Cutting a benzenoid C₃₀H₁₈ hydrocarbon of seven rings into fragments: lower bounds in the Hubbard model

The molecule is C₃₀H₁₈, with the SMILES c1ccc2c(c1)ccc1c3cc4ccc5c6ccccc6ccc5c4cc3ccc21. Its 30 carbons, numbered in that order, have one π orbital each, and the 36 bonds are 1–2–3–4–5–6, 7–8–…–30, 1–6, 4–30, 5–7, 9–30, 10–27, 12–25, 15–24 and 16–21. The Hamiltonian is H = −t Σ hᵢⱼ + U Σ nᵢ↑nᵢ↓, where hᵢⱼ = Σσ (c†ᵢσ cⱼσ + h.c.) hops along a bond. Here t = 1 and U = 3, so energies are in units of t.

We bound E₀, the lowest energy of this finite lattice model with 30 π electrons, using interacting pieces of at most six atoms.

Bounds are rounded outwards (lower ones down, upper ones up), unless marked “about”. Gaps and percentages come from the printed numbers.

From above, the best determinant found, which breaks spin symmetry with |n↑ − n↓| up to 0.62, gives −20.860 and a matrix-product state of bond dimension 300 gives E₀ ≤ −24.165, with a hopping energy of −37.9. For a lower bound, put xᵢ = nᵢ − 1 and qᵢ = xᵢ²/2. Since Σxᵢ = 0, the on-site terms equal 3Σqᵢ. If H is cut into pieces, E₀ is at least the sum of their lowest eigenvalues, each taken over all electron numbers N and spins S (Anderson's bound).

Start with the hexagons. Each term is shared equally among those of the seven pieces that contain it. Like pieces share a row.

piece | how many | N, S | energy ≥
−(h₁₂ + h₁₆ + h₂₃ + h₃₄ + h₅₆) − (1/2)h₄₅ + 3(q₁ + q₂ + q₃ + q₆) + (3/2)(q₄ + q₅) | 2 | 6, 0 | −4.374
−(1/2)(h₄₅ + h₉,₃₀) − (h₄,₃₀ + h₅₇ + h₇₈ + h₈₉) + (3/2)(q₄ + q₅ + q₉ + q₃₀) + 3(q₇ + q₈) | 4 | 6, 0 | −4.425
−(h₁₀,₁₁ + h₁₁,₁₂ + h₂₅,₂₆ + h₂₆,₂₇) − (1/2)(h₁₀,₂₇ + h₁₂,₂₅) + (3/2)(q₁₀ + q₁₂ + q₂₅ + q₂₇) + 3(q₁₁ + q₂₆) | 1 | 6, 0 | −4.242

So E₀ ≥ −2×4.374 − 4×4.425 − 4.242 = −30.690. The pieces' ground states disagree: ⟨h₁₀,₂₇⟩ is 0.69 in {9, 10, 27, 28, 29, 30} but 1.06 in {10, 11, 12, 25, 26, 27} (the symmetry-averaged trial state has 0.97), and ⟨q₉⟩ is 0.158 in {4, 5, 7, 8, 9, 30} but 0.178 in {9, 10, 27, 28, 29, 30} (the trial state has 0.166). Moving a little of a term to the piece where it contributes the higher energy raises the sum.

The next table tunes the shares, then adds a free-electron piece that spans the whole graph (its minimum is −Σ|one-electron levels|), and then lets overlapping pieces trade terms Sᵢ·Sⱼ, xᵢxⱼ and longer hops that cancel in the sum.

pieces | how many | atoms in each | equal | tuned | free piece | trades | gap/hopping energy | seconds
bonds | 36 | 2 | −53.01 | −52.94 | −37.09 | −37.09 | 34% | 2.6
stars (an atom and its neighbours) | 30 | 3–4 | −31.95 | −28.61 | −28.61 | −28.53 | 12% | 5.5
connected triples | 54 | 3 | −35.65 | −33.17 | −31.20 | −31.13 | 18% | 12
hexagons | 7 | 6 | −30.69 | −30.54 | −29.12 | −28.88 | 12% | 8.4
connected sets of four | 94 | 4 | −35.65 | −28.23 | −28.23 | −27.15 | 7.9% | 65
bonds with all their neighbours | 36 | 4–6 | −31.65 | −27.73 | −27.73 | −26.19 | 5.3% | 69

For the bonds with all their neighbours, the three steps remove 52%, 0% and 21% of the equal shares' gap. The stars end above the hexagons, although the latter have up to six atoms. Without the free piece, the tuned bonds do worse than simply dropping U, which gives about −42.36.

Here is a whole certificate on the stars, with the shares from the column “tuned” rounded. Copies are images under the twofold symmetry of H. A piece's slack is its mean in the symmetry-averaged trial state less its bound.

piece | copies | N, S | energy ≥ | slack
−0.5h₁₂ − 0.6h₂₃ − 0.2q₁ + 2.8q₂ + 0.6q₃ | 2 | 2, 0 or 4, 0 | −0.955 | 0.127
−0.5h₁₂ − 0.6h₁₆ + 2.9q₁ − 0.2q₂ + 0.8q₆ | 2 | 2, 0 or 4, 0 | −0.908 | 0.120
−0.4h₁₆ − 0.3h₅₆ + 0.3q₁ − 0.1q₅ + 1.9q₆ | 2 | 2, 0 or 4, 0 | −0.607 | 0.100
−0.4(h₂₃ + h₃₄) + 0.4q₂ + 2.1q₃ − 0.1q₄ | 2 | 3, 1/2 | −0.682 | 0.115
−0.6h₃₄ − 0.5(h₄₅ + h₄,₃₀) + 0.3q₃ + 3.1q₄ | 2 | tie, 3 to 5 electrons | −1.194 | 0.195
−0.5h₄₅ − 0.7(h₅₆ + h₅₇) + 3.2q₅ + 0.3q₆ + 0.2q₇ | 2 | 4, 1 | −1.490 | 0.236
−0.5(h₄,₃₀ + h₉,₃₀) − 0.6h₂₉,₃₀ + 3.1q₃₀ | 2 | tie, 2 to 6 electrons | −1.236 | 0.217
−0.3h₅₇ − 0.4h₇₈ − 0.1q₅ + 2.1q₇ + 0.4q₈ | 2 | 2, 0 or 4, 0 | −0.565 | 0.098
−0.6h₇₈ − 0.4h₈₉ + 0.7q₇ + 2.5q₈ − 0.1q₉ | 2 | 2, 0 or 4, 0 | −0.854 | 0.121
−0.6h₈₉ − 0.5(h₉,₁₀ + h₉,₃₀) + 0.1q₈ + 3.1q₉ | 2 | tie, 3 to 5 electrons | −1.221 | 0.213
−0.5(h₉,₁₀ + h₁₀,₂₇) − 0.8h₁₀,₁₁ + 3q₁₀ + 0.8q₁₁ | 2 | tie, 3 to 5 electrons | −1.390 | 0.217
−0.2(h₁₀,₁₁ + h₁₁,₁₂) + 0.1q₁₀ + 1.6q₁₁ | 2 | 3, 1/2 | −0.280 | 0.089
−0.5h₁₀,₂₇ − 0.8h₂₆,₂₇ − 0.7h₂₇,₂₈ − 0.1q₁₀ + 0.6q₂₆ + 3.1q₂₇ + 0.2q₂₈ | 2 | 3, 1/2 or 5, 1/2 | −1.613 | 0.253
−0.3h₁₂,₁₃ − 0.4h₁₃,₁₄ − 0.1q₁₂ + 2.1q₁₃ + 0.4q₁₄ | 2 | 2, 0 or 4, 0 | −0.565 | 0.097
−0.6h₁₃,₁₄ − 0.4h₁₄,₁₅ + 0.7q₁₃ + 2.6q₁₄ − 0.1q₁₅ | 2 | 2, 0 or 4, 0 | −0.841 | 0.121

So E₀ ≥ −2×0.955 − 2×0.908 − 2×0.607 − 2×0.682 − 2×1.194 − 2×1.490 − 2×1.236 − 2×0.565 − 2×0.854 − 2×1.221 − 2×1.390 − 2×0.280 − 2×1.613 − 2×0.565 − 2×0.841 = −28.802. The slacks of all copies add up to 4.638, which is this certificate's gap up to rounding, and 11% of that lies in the piece on {10, 26, 27, 28} and its image. The best entry in the table of all the cuts gives −26.19 ≤ E₀ ≤ −24.165.